Ground-state phase diagram of the 3-state Potts model on the chain

The infinite chain has a site at every integer x, and R is the distance between two sites. Each site has one of 3 colours s, and H = Σ J δ(sᵢ, sⱼ), counting each pair once, with couplings labelled by symmetry class.

class | R² | example | pairs per site
1 | 1 | 0 to 1 | 1
2 | 4 | 0 to 2 | 1
5 | 25 | −4 to 1 | 1

Bound the ground-state energy per site, E₀, for all real J₁, J₂ and J₅.

With spatial averages P = ⟨δ(sᵢ, sⱼ)⟩, the energy per site is E = J₁P₁ + J₂P₂ + J₅P₅. An inequality that holds in every state of a small cluster can be averaged over all the cluster's symmetry images. That makes it a linear constraint on these moments in any configuration, periodic or not. Below, a, b, c, … are the values on a cluster's sites, in order, and brackets give the classes of their pairs.

On the straight row a at 0, b at 1, c at 2 [ab, bc in class 1; ac in 2], weights 1, −1, 1 give ⟨Σ N²⟩ = 3 − 4P₁ + 2P₂ ≥ 1, or L₁ = 1 − 2P₁ + P₂ ≥ 0. Here N is the total weight of the sites of one colour, and 3 integers with a given sum have the least Σ N² when as equal as possible.
On the straight row a at 3, b at 2, c at 0, d at −2 [ab in 1; bc, cd in 2; da in 5], one of a = b, b = c, c = d, d ≠ a must fail. Their failure rates obey (1 − P₁) + 2(1 − P₂) + (P₅) ≥ 1, or L₂ = 2 − P₁ − 2P₂ + P₅ ≥ 0.
On the straight row a at 0, b at −2, c at 3, d at 1 [da in 1; ab, cd in 2; bc in 5], one of a = b, b = c, c = d, d ≠ a must fail. Their failure rates obey 2(1 − P₂) + (1 − P₅) + (P₁) ≥ 1, or L₃ = 2 + P₁ − 2P₂ − P₅ ≥ 0.
On the straight row a at −2, b at −1, c at 0, d at 1, e at 2, f at 3, with [ab] for δ(a, b), add these lines, whose means follow the arrows:
  2([ab] + [bc] + [cd] + [de] + [ef]) → 10P₁
  3([ac] + [df]) + 2([bd] + [ce]) → 10P₂
  −4[af] → −4P₅
  2[be] − ([ad] + [cf]) → 0, in a further class 3, with R² = 9
Over 3⁶ states the least sum is 0, so L₄ = 5P₁ + 5P₂ − 2P₅ ≥ 0.
On the sites of L₄, add:
  −2([ab] + [bc] + [cd] + [de] + [ef]) → −10P₁
  3([ac] + [df]) + 2([bd] + [ce]) → 10P₂
  −2[af] → −2P₅
  2[be] − ([ad] + [cf]) → 0, in class 3
Over 3⁶ states the least sum is −6, so L₅ = 3 − 5P₁ + 5P₂ − P₅ ≥ 0.
On the sites of L₄, add:
  2([ab] + [bc] + [cd] + [de] + [ef]) → 10P₁
  −2([bd] + [ce]) − 3([ac] + [df]) → −10P₂
  −6[af] → −6P₅
  [ad] + [cf] − 2[be] → 0, in class 3
Over 3⁶ states the least sum is −10, so L₆ = 5 + 5P₁ − 5P₂ − 3P₅ ≥ 0.
On the straight row a at −2, b at −1, c at 0, d at 1, e at 2, f at 3, g at 4, add:
  −([cd] + [de]) − 3([ab] + [bc] + [ef] + [fg]) → −14P₁
  4([ac] + [eg]) + 2[ce] + [bd] + [df] → 12P₂
  2([af] + [bg]) → 4P₅
  [ae] + [cg] − 2[bf] → 0, in a further class 4, with R² = 16
Over 3⁷ states the least sum is −6, so L₇ = 3 − 7P₁ + 6P₂ + 2P₅ ≥ 0.

These, with the obvious P₁ ≥ 0, P₂ ≥ 0, P₅ ≥ 0 and 1 − P₅ ≥ 0, enclose a polytope with 12 vertices. As E is linear, its least value at a vertex bounds E₀ from below.

vertex | k with Lₖ = 0 | P₁ | P₂ | P₅ | E
I | 1, 2, 3 | 1 | 1 | 1 | J₁ + J₂ + J₅
II | 2, 3, 6 | 0 | 1 | 0 | J₂
III | 4 | 0 | 0 | 0 | 0
IV | 1, 5 | 1/2 | 0 | 1/2 | (J₁ + J₅)/2
V | 1, 5 | 3/5 | 1/5 | 1 | (3J₁ + J₂ + 5J₅)/5
VI | 4, 5 | 2/5 | 0 | 1 | (2J₁ + 5J₅)/5
VII | 3, 6 | 1/5 | 3/5 | 1 | (J₁ + 3J₂ + 5J₅)/5
VIII | 4, 6 | 0 | 2/5 | 1 | (2J₂ + 5J₅)/5
IX | 7 | 3/7 | 0 | 0 | 3J₁/7
X | 1, 7 | 1/2 | 0 | 1/4 | (2J₁ + J₅)/4
XI | 1, 2 | 4/5 | 3/5 | 0 | (4J₁ + 3J₂)/5
XII | 1, 7 | 3/5 | 1/5 | 0 | (3J₁ + J₂)/5

Periodic structures realize these:
I: colour 1 everywhere.
II: colour 1 where x ≡ 0 mod 2; otherwise colour 2 (2-site cell).
III: colour 1 where x ≡ 0 mod 3; colour 2 for 1; otherwise colour 3 (3-site cell).
IV: colour 1 where x ≡ 0, 1 mod 4; otherwise colour 2 (4-site cell).
V: colour 1 where x ≡ 0, 1 mod 5; otherwise colour 2 (5-site cell).
VI: colour 1 where x ≡ 0 mod 5; colour 2 for 1, 2; otherwise colour 3 (5-site cell).
VII: colour 1 where x ≡ 0, 2 mod 5; otherwise colour 2 (5-site cell).
VIII: colour 1 where x ≡ 0 mod 5; colour 2 for 2, 4; otherwise colour 3 (5-site cell).
IX: colour 1 where x ≡ 0, 1 mod 7; colour 2 for 4, 5; otherwise colour 3 (7-site cell).
X: colour 1 where x ≡ 0, 1 mod 8; colour 2 for 4, 5; otherwise colour 3 (8-site cell).
XI: colour 1 where x ≡ 0, 1, 2, 3, 4 mod 10; otherwise colour 2 (10-site cell).
XII: colour 1 where x ≡ 0, 1, 2, 8, 9 mod 15; colour 2 for 5, 6, 7, 13, 14; otherwise colour 3 (15-site cell).

As all 12 are realized, the bound is always exact. A realized vertex is a ground state wherever no adjacent vertex (in brackets) is lower, for example:
VI: 2J₁ + 5J₅ ≤ 0 (III), J₁ ≥ 5J₅ (IV), J₁ + J₂ ≥ 0 (V), J₂ ≥ J₁ (VIII).
VII: 2J₁ + J₂ ≥ 0 (I), 2J₂ ≥ J₁ + 5J₅ (II), J₁ + J₂ ≤ 0 (VIII).
VIII: 3J₂ ≥ 5J₅ (II), 2J₂ + 5J₅ ≤ 0 (III), J₁ ≥ J₂ (VI), J₁ + J₂ ≥ 0 (VII).
IX: J₁ ≤ 0 (III), 2J₁ + 7J₅ ≥ 0 (X), 6J₁ + 7J₂ ≥ 0 (XII).
X: J₅ ≥ 0 (IV), 2J₁ + 7J₅ ≤ 0 (IX), 2J₁ + 4J₂ ≥ 5J₅ (XII).
XI: J₁ + 2J₂ + 5J₅ ≥ 0 (I), J₂ ≥ 2J₁ (II), J₁ + 2J₂ ≤ 0 (XII).
XII: 6J₁ + 7J₂ ≤ 0 (IX), 5J₅ ≥ 2J₁ + 4J₂ (X), J₁ + 2J₂ ≥ 0 (XI).

The last table starts from the box in which each moment has its own range, and admits the Lₖ by cluster size. It counts the region's vertices and those that a structure realizes. The searches whose results were kept took 0.2 s.

inequalities | vertices | realized | relative volume
none | 8 | 3 | 1.76
up to 3 sites | 8 | 3 | 1.32
up to 4 sites | 8 | 4 | 1.06
up to 6 sites | 10 | 9 | 1.001
up to 7 sites | 12 | 12 | 1.000